Is there a gap in a qubit chain with the moves 0001 ↔ 0101 and 0100 ↔ 0110?

Each site of an infinite chain has the states |0⟩, |1⟩, and H = Σhᵢ, where hᵢ acts on 4 consecutive sites as P₁ + P₂ + (1/2)P₃, with orthogonal projectors on
P₁: |0001⟩ − 2|0101⟩
P₂: |0100⟩ − 2|0110⟩
P₃: the span of |0010⟩, |0111⟩, |1001⟩
Bound Δ, the infimum of the positive spectrum over all finite defects and domain walls between zero-energy states.

All bounds are rounded outwards (lower ones down, upper ones up). The percentage width comes from the printed bounds, as does the percentage after “at least”, which is rounded down.

Up to period 3, the repeating patterns on which no term acts are 0 and 1.

Upper bounds. H maps a finite defect in such patterns only to other shapes and positions of it, and any positive level among these is at least Δ. A search of hundreds of defects for low levels gave these examples:
- …111 01 000… and …111 011 000… form a closed class, which stays in place. On it 5H = [[1,−2], [−2,4]]. Here there is 1 zero mode, and the next level is 1.
- …111 0 111… cannot move. On it H = 1/2.
- …111 0001 000…, …111 0101 000…, …111 00011 000… and …111 01011 000… form a closed class, which stays in place. On it 10H = [[9,−4,−4,0], [−4,10,0,−4], [−4,0,10,−4], [0,−4,−4,16]]. Here the lowest level is at most 0.260610, a root of 50x³ − 175x² + 165x − 32.

On 5 sites, h₁+h₂ splits the strings on which it acts into connected classes:
00001 00101: [[2,−4], [−4,13]]/10, characteristic polynomial 10x² − 15x + 1, eigenvalues (15 − √185)/20, (15 + √185)/20
00010 01010 (and 2 more with this spectrum): [[7,−4], [−4,8]]/10, characteristic polynomial 10x² − 15x + 4, eigenvalues (15 − √65)/20, (15 + √65)/20
00011 01011 (and 3 more with this spectrum): [[1,−2], [−2,4]]/5, eigenvalues 0, 1
00111 (and 5 more with this spectrum): 1/2
10010: 1

On 7 sites, h₁+h₂+h₃+h₄ has these lowest classes:
0000001 0000101 0010001 0010101 0011001: [[2,−4,0,0,0], [−4,15,0,−4,0], [0,0,9,−4,−4], [0,−4,−4,21,0], [0,0,−4,0,13]]/10, eigenvalues 0.0798, 0.568, 1.38, 1.57, …
0000011 0001011 0100011 0101011 0110011 (and 1 more with this spectrum): [[2,−4,0,0,0], [−4,15,0,−4,0], [0,0,4,−4,−4], [0,−4,−4,16,0], [0,0,−4,0,13]]/10, characteristic polynomial 2500x⁵ − 12500x⁴ + 21275x³ − 13725x² + 2306x − 100, eigenvalues 0.0683, 0.155, 1.25, 1.48, …
0001000 0001100 0101000 0101100 (and 1 more with this spectrum): [[9,−4,−4,0], [−4,10,0,−4], [−4,0,10,−4], [0,−4,−4,16]]/10, characteristic polynomial (x − 1)(50x³ − 175x² + 165x − 32), eigenvalues 0.261, 1, 1.21, 2.03
0100001 0100101 0110001 0110101: [[2,−2,−2,0], [−2,10,0,−2], [−2,0,5,−2], [0,−2,−2,8]]/5, characteristic polynomial (x − 1)(25x³ − 100x² + 100x − 8), eigenvalues 0.0875, 1, 1.54, 2.37
1000011 1001011 (and 1 more with this spectrum): [[1,−2], [−2,9]]/5, characteristic polynomial 5x² − 10x + 1, eigenvalues (5 − 2√5)/5, (5 + 2√5)/5

A short certificate, checked exactly, is M = 0.32{h₁,h₂} + 0.35{h₂,h₃} + 0.21{h₃,h₄} + 0.12{h₄,h₅} + 0.67{h₁,h₃} + 0.21{h₂,h₄} + 0.12{h₃,h₅} + {h₁,h₄} + {h₁,h₅} + ΣᵢΣ_P aᵢ(P) g(P) Pᵢ ≥ 0, where h = Σg(P) P:
projector | g | a₁, a₂, a₃, a₄, a₅ | g − Σa
P₁ | 1 | 0.24, 0.18, 0.15, 0.2, 0.09 | 0.14
P₂ | 1 | 0.18, 0.3, 0.2, 0.1, 0.08 | 0.14
P₃ | 1/2 | 0.04, 0.09, 0.11, 0.1, 0.02 | 0.14
The anticommutators have total weight 1 at each distance up to 4, as in H², and farther terms commute and have products ≥ 0. So the translates of M add up to at most H² − 0.14H, and Δ ≥ 0.14.

Lower bounds. Let εₘ be the least nonzero level of m consecutive terms with open ends. Terms more than 3 apart commute, so their products are ≥ 0, and ‖h‖ ≤ 1. Squaring the block and adding its translates, as Knabe did, then gives Δ ≥ (mεₘ − 3²)/(m − 3), which no length below makes positive. More flexibly, a semidefinite program makes Σᵢⱼhᵢhⱼ/(m − |i − j|) − γΣhᵢ/m + Y⊗1 − 1⊗Y ≥ 0 on the block, where Y acts on the excited states of m − 1 terms, within each class of strings that they connect. Over all translates Y cancels and only distant products are missing, so H² ≥ γH and Δ ≥ γ.
m | largest matrix | εₘ ≥ | in the class of | unknowns in Y | γ | seconds
4 | 5 | 0.0683 | 0000011 | 76 | 0.2527 | 0.2
5 | 12 | 0.0683 | 10000011 | 205 | 0.260609 | 0.4
6 | 12 | 0.0683 | 110000011 | – | not run | 0.07
7 | 29 | 0.0683 | 1110000011 | – | not run | 0.1
8 | 29 | 0.0683 | 11110000011 | – | not run | 0.2
9 | 70 | 0.0683 | 111110000011 | – | not run | 0.4

What mattered at m = 5. Each version of that inequality is limited by a worst block state (uncertified), whose products at distance 0, 1, … add up to about the best γ, in units of its energy. With Y = 0 it has ≈0, 21, 22, 29, 28% of its energy on successive terms (averaged over degenerate states), whereas Y forces equal shares.
version | % of its energy in the leading parts of h | products by distance | γ
Y = 0 | P₁: 64, P₃: 26, P₂: 10 | 0.872, −0.011, −1.176, ≈0, ≈0 | none
no products beyond distance 3 | P₃: 76, P₁: 12, P₂: 12 | 0.617, −0.367, 0.010, ≈0 | 0.260609
full | P₃: 76, P₁: 12, P₂: 12 | 0.617, −0.367, 0.010, ≈0, ≈0 | 0.260609

So 0.260609 ≤ Δ ≤ 0.260610, a width of under 0.001% of the upper bound. The level ε₉ ≤ 0.0684, with ≈0, ≈0, ≈0, ≈0, ≈0, 2, 33, 48, 17% of its energy on successive terms (averaged over its degenerate states), lies at least 73% below Δ: the ends put it inside the bulk gap.